Building Bazley's bound for ¹A₁, ³A₁ and ³E in HeH₃³⁺ (regular tetrahedron, R = 3 bohr)

Two electrons move in the continuum around fixed nuclei: He, H(1), H(2) and H(3) form a regular tetrahedron of edge R, where R = 3. In atomic units Ĥ = h₁ + h₂ + 1/r₁₂, with h = −∇²/2 − 2/r_He − 1/r_H(1) − 1/r_H(2) − 1/r_H(3). Energies omit the nuclear repulsion, 3·1/3 + 3·2/3 = 3. The point group is C3v, with He at (0, 0, 1.47), H(1) at (1.73, 0, −0.98), H(2) at (−0.87, 1.50, −0.98) and H(3) at (−0.87, −1.50, −0.98). In each of the sectors ¹A₁ (totally symmetric), ³A₁ and ³E (transforming like x), the levels are E₀ ≤ E₁ ≤ …, with each multiplet counted once. Which configurations carry the lower bound on E₀?

Bounds are rounded outwards (lower ones down, upper ones up). Gaps and percentages come from the printed numbers.

The states of h below −0.6 are counted by the eigenvalues above 1 of its Birman–Schwinger kernel. Expanding that in 2024 Sturmians, with a bound on the rest, shows that eigenvalue number 28 is at most 0.963, so there are only 27: 10×a₁ + 8×e + a₂. Gaussian orbitals |i⟩ approximate those, and 3×a₁ + 2×e more, marked °, allow for correlation. Bounds on their residuals prove h ≥ Σ eᵢ|i⟩⟨i| − 0.6(1 − P), where P projects on all 34. These are the main ones used below, with their radius about the centre of charge, their mean inverse distance from each kind of centre (which shows where they sit) and their e:

orbital | √⟨r²⟩ | ⟨1/r_He⟩ | ⟨1/r_H(1)⟩ | e
1a₁ | 1.64 | 1.97 | 0.34 | −3.0129
2a₁ | 1.92 | 0.48 | 0.59 | −2.0383
1e | 2.25 | 0.40 | 0.58 | −1.7277
3a₁ | 2.58 | 0.53 | 0.41 | −1.2911
2e | 2.6 | 0.53 | 0.40 | −1.2904
4a₁ | 3.1 | 0.52 | 0.31 | −1.2545
3e | 3.1 | 0.34 | 0.37 | −1.0917
5a₁ | 3.5 | 0.41 | 0.33 | −1.0335
4e | 4.2 | 0.28 | 0.29 | −0.8958
9a₁ | 4.9 | 0.28 | 0.24 | −0.7124
10a₁ | 6.1 | 0.25 | 0.20 | −0.6175
12a₁° | 3.5 | 0.84 | 0.43 | −0.3230
13a₁° | 3.6 | 1.44 | 0.29 | −0.1867

Without repulsion a configuration has its bare energy, the sum of its e. A state with an electron outside P is only known to lie above −3.0129 − 0.6 = −3.6129, a ceiling on every bound from these orbitals. Bazley's projection restores part of the repulsion: by Cauchy–Schwarz, 1/r₁₂ is at least the operator that is (Q r₁₂ Q)⁻¹ on a set Q of configurations and 0 elsewhere, so that replacement lowers every level. A bound is set either by an eigenvalue of the matrix inside Q or by something left outside. Q starts from the lowest configuration. Each later step adds the lowest one outside if that holds the bound down, and otherwise the one that gains most at that step. The first few give a certificate: with their bare energies D on a diagonal and a rounded matrix M ≥ Q r₁₂ Q, completing squares in D + M⁻¹ − x leaves as many negative ones as there are eigenvalues below x. That is done with the exact M⁻¹ and shown rounded, without terms under 0.0005, and rounding M and x can leave it a little below the table's row for the same configurations. The conclusions use each table's last row, and not these short certificates.

¹A₁ has 13·14/2 (a₁⊗a₁) + 10·11/2 (e⊗e) + 1·2/2 (a₂⊗a₂) = 147 configurations. From above, 128 correlated Gaussians give −4.9831, which leaves 1.0427 to recover from bare (1a₁)².

added to Q | its bare energy | bound set by | E₀ ≥ | recovered
(1a₁)² | −3.0129 − 3.0129 = −6.0258 | Q's matrix | −5.1332 | 85.6%
1a₁ 4a₁ | −3.0129 − 1.2545 = −4.2674 | Q's matrix | −5.1201 | 86.9%
1a₁ 13a₁° | −3.0129 − 0.1867 = −3.1996 | Q's matrix | −5.1095 | 87.9%
1a₁ 5a₁ | −3.0129 − 1.0335 = −4.0464 | Q's matrix | −5.1020 | 88.6%
1a₁ 10a₁ | −3.0129 − 0.6175 = −3.6304 | Q's matrix | −5.0973 | 89.0%
1a₁ 9a₁ | −3.0129 − 0.7124 = −3.7253 | Q's matrix | −5.0926 | 89.5%
1a₁ 12a₁° | −3.0129 − 0.3230 = −3.3359 | Q's matrix | −5.0893 | 89.8%
all 147 |  | Q's matrix | −5.0471 | 93.9%

For the first three, with x = −5.111:

rows of M | rows of M⁻¹, to four decimals | diagonal of D + M⁻¹ − x
1.121  −0.252  −0.170 | 0.9255  0.0945  0.0806 | 0.0107
−0.252  2.757  −0.338 | 0.0945  0.3789  0.0614 | 1.2225
−0.170  −0.338  2.347 | 0.0806  0.0614  0.4408 | 2.3522

The quadratic form is about 2.352(v₃ + 0.034v₁ + 0.026v₂)² + 1.221(v₂ + 0.076v₁)² + 0.0010v₁². Outside Q nothing is below 1a₁ 2a₁ at −5.0512, so E₀ ≥ −5.111, against the table's −5.1095.

³A₁ has 13·12/2 (a₁⊗a₁) + 10·9/2 (e⊗e) = 123 configurations. From above, 128 correlated Gaussians give −4.6643, which leaves 0.3869 to recover from bare 1a₁ 2a₁.

added to Q | its bare energy | bound set by | E₀ ≥ | recovered
1a₁ 2a₁ | −3.0129 − 2.0383 = −5.0512 | Q's matrix | −4.6908 | 93.2%
1a₁ 3a₁ | −3.0129 − 1.2911 = −4.3040 | Q's matrix | −4.6816 | 95.5%
2a₁ 3a₁ | −2.0383 − 1.2911 = −3.3294 | Q's matrix | −4.6789 | 96.2%
1a₁ 5a₁ | −3.0129 − 1.0335 = −4.0464 | Q's matrix | −4.6774 | 96.6%
1e 2e | −1.7277 − 1.2904 = −3.0181 | Q's matrix | −4.6763 | 96.9%
2a₁ 13a₁° | −2.0383 − 0.1867 = −2.2250 | Q's matrix | −4.6757 | 97.1%
2a₁ 4a₁ | −2.0383 − 1.2545 = −3.2928 | Q's matrix | −4.6750 | 97.2%
all 123 |  | Q's matrix | −4.6682 | 99.0%

For the first three, with x = −4.681:

rows of M | rows of M⁻¹, to four decimals | diagonal of D + M⁻¹ − x
2.78  −0.62  −0.29 | 0.3805  0.0780  0.0323 | 0.0103
−0.62  2.98  0.11 | 0.0780  0.3520  −0.0051 | 0.7290
−0.29  0.11  3.15 | 0.0323  −0.0051  0.3206 | 1.6722

The quadratic form is about 1.672(v₃ + 0.019v₁ − 0.003v₂)² + 0.729(v₂ + 0.107v₁)² + 0.0013v₁². Outside Q nothing is below 1a₁ 4a₁ at −4.2674, so E₀ ≥ −4.681, against the table's −4.6789.

³E has 13·10 (a₁⊗e) + 10·9/2 (e⊗e) + 10·1 (e⊗a₂) = 185 configurations. From above, 128 correlated Gaussians give −4.3752, which leaves 0.3654 to recover from bare 1a₁ 1e.

added to Q | its bare energy | bound set by | E₀ ≥ | recovered
1a₁ 1e | −3.0129 − 1.7277 = −4.7406 | Q's matrix | −4.3971 | 94.0%
1a₁ 4e | −3.0129 − 0.8958 = −3.9087 | Q's matrix | −4.3932 | 95.1%
1a₁ 2e | −3.0129 − 1.2904 = −4.3033 | Q's matrix | −4.3913 | 95.6%
1e 4a₁ | −1.7277 − 1.2545 = −2.9822 | Q's matrix | −4.3901 | 95.9%
2a₁ 2e | −2.0383 − 1.2904 = −3.3287 | Q's matrix | −4.3889 | 96.3%
1e 3a₁ | −1.7277 − 1.2911 = −3.0188 | Q's matrix | −4.3880 | 96.5%
1e 13a₁° | −1.7277 − 0.1867 = −1.9144 | Q's matrix | −4.3876 | 96.6%
all 185 |  | Q's matrix | −4.3816 | 98.2%

For the first three, with x = −4.393:

rows of M | rows of M⁻¹, to four decimals | diagonal of D + M⁻¹ − x
2.92  −0.46  −0.46 | 0.3585  0.0383  0.0637 | 0.0109
−0.46  4.34  −0.02 | 0.0383  0.2345  0.0086 | 0.7188
−0.46  −0.02  2.60 | 0.0637  0.0086  0.3960 | 0.4857

The quadratic form is about 0.719(v₂ + 0.053v₁ + 0.012v₃)² + 0.486(v₃ + 0.130v₁)² + 0.0007v₁². Outside Q nothing is below 1a₁ 3e at −4.1046, so E₀ ≥ −4.393, against the table's −4.3913.

Taking out of the full Q every configuration with an orbital of one symmetry lowers the bounds by:

orbitals | ¹A₁ | ³A₁ | ³E
a₁ | 0.9787 (to bare (1a₁)²) | 0.3830 (to bare 1a₁ 2a₁) | 0.3590 (to bare 1a₁ 1e)
e | 0.0171 | 0.0027 | 0.3590 (to bare 1a₁ 1e)
a₂ | under 0.0001 | unused | under 0.0001

The full bounds took 36 s. In the vector that attains each (uncertified), the slack comes from the projected repulsion and from replacing h by e. Those two parts reach from the unrounded bound up to that vector's own true energy, and so need not add up to the gap to the Gaussians' upper bound. That gap is also given relative to the ionization energy (the ion's ground energy, from a separate trial function, less this level's upper bound: −3.012 + 4.983 = 1.971 for ¹A₁, −3.012 + 4.664 = 1.652 for ³A₁, −3.012 + 4.375 = 1.363 for ³E).

sector | leading weights | true − projected repulsion | ⟨h₁ + h₂⟩ − bare | gap
¹A₁ | (1a₁)² 0.896, 1a₁ 2a₁ 0.083, 1a₁ 4a₁ 0.010 | 0.9326 − 0.8539 = 0.0787 | 0.0045 | 0.0640 (3.2%)
³A₁ | 1a₁ 2a₁ 0.983, 1a₁ 3a₁ 0.014, 1a₁ 5a₁ 0.0011 | 0.3718 − 0.3683 = 0.0035 | 0.0010 | 0.0039 (0.24%)
³E | 1a₁ 1e 0.974, 1a₁ 2e 0.020, 1a₁ 4e 0.0031 | 0.3521 − 0.3449 = 0.0072 | 0.0009 | 0.0064 (0.47%)